Moment hierarchy for the spin-1/2 anisotropic XY model in a field on an eight-coordinated tetragonal net, J = (1, 1), η = 0.5, h = 1.5

Spins 1/2 with Pauli matrices X, Y, Z sit on an infinite eight-coordinated tetragonal net. Its 3D cell has four sites (A1 to A4), and A2(0,0,−2) is A2 shifted by (0,0,−2) cells. Each cell's 16 bonds form two symmetry classes:
class 1, J₁ = 1: A1–A2, A1–A2(0,0,−2), A1–A4(−1,0,1), A1–A4(−1,0,−1), A2–A3(−1,0,1), A2–A3(−1,0,−1), A3–A4, A3–A4(0,0,2) (making one-dimensional strands)
class 2, J₂ = 1: A1–A2(0,1,0), A1–A2(0,1,−1), A1–A4, A1–A4(0,0,−1), A2–A3, A2–A3(0,0,−1), A3–A4(0,−1,0), A3–A4(0,−1,1) (making one-dimensional strands)
H = Σ J (XᵢXⱼ + η YᵢYⱼ) − h Σ Zᵢ counts each bond once, with η = 0.5 and h = 1.5. Bound the ground-state energy per site, e.

Bounds and proved ranges are rounded outwards (lower ends down, upper ends up). Gaps and percentages come from the printed numbers.

Let x₁, x₂ be the means of ⟨XX⟩ over each class, y₁, y₂ those of ⟨YY⟩ over each class and m that of ⟨Z⟩ over the sites. Then e = 2x₁ + 2x₂ + y₁ + y₂ − 1.5 m. Squares give a first bound. Products are symmetrized, so that anticommuting strings cancel, and a string outside H is bounded by ±1.
Call A1 site 0 and A2, A2(0,0,−2), A4(−1,0,1), A4(−1,0,−1), A4, A2(0,1,0), A4(0,0,−1), A2(0,1,−1) sites 1 to 8, with T₁ = X₀X₁+X₀X₂+X₀X₃+X₀X₄, T₂ = X₀X₅+X₀X₆+X₀X₇+X₀X₈, T₃ = Y₀Y₁+Y₀Y₂+Y₀Y₃+Y₀Y₄, T₄ = Y₀Y₅+Y₀Y₆+Y₀Y₇+Y₀Y₈ and T₅ = Z₀. For V = −3.14 − 0.33 T₁ − 0.33 T₂ − 0.17 T₃ − 0.17 T₄ + T₅,
  0 ≤ V² = 9.8596 + 2.0724 T₁ + 2.0724 T₂ + 1.0676 T₃ + 1.0676 T₄ − 6.28 T₅ + 0.1089 T₁² + 0.2178 T₁T₂ + 0.1122 T₁T₃ + 0.1122 T₁T₄ − 0.66 T₁T₅ + 0.1089 T₂² + 0.1122 T₂T₃ + 0.1122 T₂T₄ − 0.66 T₂T₅ + 0.0289 T₃² + 0.0578 T₃T₄ − 0.34 T₃T₅ + 0.0289 T₄² − 0.34 T₄T₅ + T₅².
On average T₁ = 4x₁, T₂ = 4x₂, T₃ = 4y₁, T₄ = 4y₂, T₅ = m, T₁² ≤ 16, T₁T₂ ≤ 16, T₁T₃ ≤ 4, T₁T₄ = 0, T₁T₅ = 0, T₂² ≤ 16, T₂T₃ = 0, T₂T₄ ≤ 4, T₂T₅ = 0, T₃² ≤ 16, T₃T₄ ≤ 16, T₃T₅ = 0, T₄² ≤ 16, T₄T₅ = 0 and T₅² = 1, so 8.2896 x₁ + 8.2896 x₂ + 4.2704 y₁ + 4.2704 y₂ − 6.28 m ≥ −20.5764.
Multiplying by 0.2342 gives e ≥ −4.819 + R, with the remainder R = 0.05858 x₁ + 0.05858 x₂ − 0.00013 y₁ − 0.00013 y₂ − 0.02923 m (rounded away from zero). Since x₁ ≥ −1, x₂ ≥ −1, y₁ ≤ 1, y₂ ≤ 1 and m ≤ 1, R ≥ −0.14665. So e ≥ −4.9657.

Any state bounds e from above. These repeat a unit along the given cell vectors, perhaps with commuting or disjoint gates on top, so that interval arithmetic can evaluate them on the infinite lattice.
optimized unit | repeated by | e ≤
four unentangled spins | (1,0,0) (0,1,0) (0,0,1) | −4.1406
four spins with 16 commuting gates exp(−iθSᶻSᶻ), one a bond, in local axes | (1,0,0) (0,1,0) (0,0,1) | −4.1713
one 16-site cluster | (1,1,−1) (1,0,1) (0,1,2) | −4.1551
one 16-site cluster joined by four 4-site gates | (1,1,−1) (1,0,1) (0,1,2) | −4.1630

The matrix ⟨P†Q⟩ over any list of operators is positive semidefinite in every state. A ground state averaged over symmetries keeps its energy, so entries can be equated under translations and 16 point operations, and many vanish or coincide by spin symmetries and time reversal. Optimizing over the remaining entries, or moments, is a semidefinite program, whose dual certificate is verified in interval arithmetic. The list is centred on A1, with 1 included, and reach is the sum of an operator's sites' distances from the centre, in bonds. For example, with A1, A2, A4, A2(0,0,−2) as sites 0 to 3, the matrix's real part includes
P \ Q | X₀ | X₁ | X₂ | iZ₀Y₂ | iZ₀Y₃
X₀ | 1 | x₁ | x₂ | y₂ | y₁
X₁ | x₁ | 1 | ⟨X₁X₂⟩ | 0 | 0
X₂ | x₂ | ⟨X₁X₂⟩ | 1 | −⟨Z₀Z₂⟩ | 0
iZ₀Y₂ | y₂ | 0 | −⟨Z₀Z₂⟩ | 1 | ⟨Y₂Y₃⟩
iZ₀Y₃ | y₁ | 0 | 0 | ⟨Y₂Y₃⟩ | 1

rung | operators added (how many) | moments | e ≥ | relative gap to −4.1713 | uncertified x₁, x₂, y₁, y₂, m | seconds
1 | X, Y, Z to reach 1 (27); H's own bond strings to reach 1 (16) | 65 | −4.4748 | 7.3% | −0.89, −0.89, −0.43, −0.43, 0.03 | <0.1
2 | X, Y, Z to reach 2 (129) | 338 | −4.4748 | 7.3% | −0.89, −0.89, −0.43, −0.43, 0.03 | 0.2
3 | other Pauli strings on bonds to reach 1 (56) | 638 | −4.1830 | 0.28% | −0.95, −0.95, −0.04, −0.04, 0.19 | 0.3
4 | X, Y, Z to reach 3 (381); H's own bond strings to reach 3 (128) | 3206 | −4.1778 | 0.16% | −0.96, −0.96, −0.04, −0.04, 0.18 | 14

Starting from rung 3's −4.1830, each group of operators is either dropped or extended by one shell, and the extensions' gains were used to choose rung 4:
operators | e ≥ if dropped | next reach (how many) | moments | e ≥ if extended
X, Y, Z | −4.2191 | 3 (381) | 1781 | −4.1810
H's own bond strings | −4.1830 | 3 (128) | 1919 | −4.1805
other Pauli strings on bonds | −4.4748 | not run | – | –
Dropping other Pauli strings on bonds costs most, 0.2918 or 2494% of that rung's gap. Of the extensions that were run, that of H's own bond strings gains most, 0.0025 or 21% of that rung's gap.

Rung 4 raises the −4.9657 worked out above to −4.1778, with a separate certificate that isn't printed. So −4.1778 ≤ e ≤ −4.1713, which is 0.0307 to 0.0372 below the unentangled state's −4.1406. Minimizing and maximizing a mean under rung 3 and e ≤ −4.1713 bounds it too.
symmetry-averaged mean | rung 4, uncertified | best trial state | proved range
x₁ | −0.955 | −0.958 | −0.975 to −0.926
x₂ | −0.955 | −0.958 | −0.975 to −0.926
y₁ | −0.041 | −0.033 | not run
y₂ | −0.041 | −0.033 | not run
m | 0.183 | 0.181 | 0.132 to 0.242
XX on A1–A1(0,0,1) (2 steps) | 0.956 | not run | 0.920 to 0.976
XX on A1–A3(−1,0,−1) (2 steps) | 0.956 | not run | 0.919 to 0.977
XX on A1–A2(0,0,−1) (3 steps) | −0.955 | not run | −0.980 to −0.910
XX on A1–A4(0,0,1) (3 steps) | −0.955 | not run | not run

At other values of h, rung 3 and a state with commuting gates, its repeating unit and angles chosen afresh for each row, give these bounds, beside some of the rung's uncertified means:
h | e ≥ | e ≤ | relative gap | m | XX on A1–A1(0,0,1)
0 | −4.0455 | −4.0355 | 0.25% | 0.00 | 0.98
0.5 | −4.0595 | −4.0506 | 0.22% | 0.06 | 0.98
1 | −4.1053 | −4.0958 | 0.23% | 0.12 | 0.97
2 | −4.2926 | −4.2771 | 0.36% | 0.25 | 0.93
2.5 | −4.4342 | −4.4136 | 0.47% | 0.32 | 0.89
3.5 | −4.8124 | −4.7791 | 0.70% | 0.44 | 0.80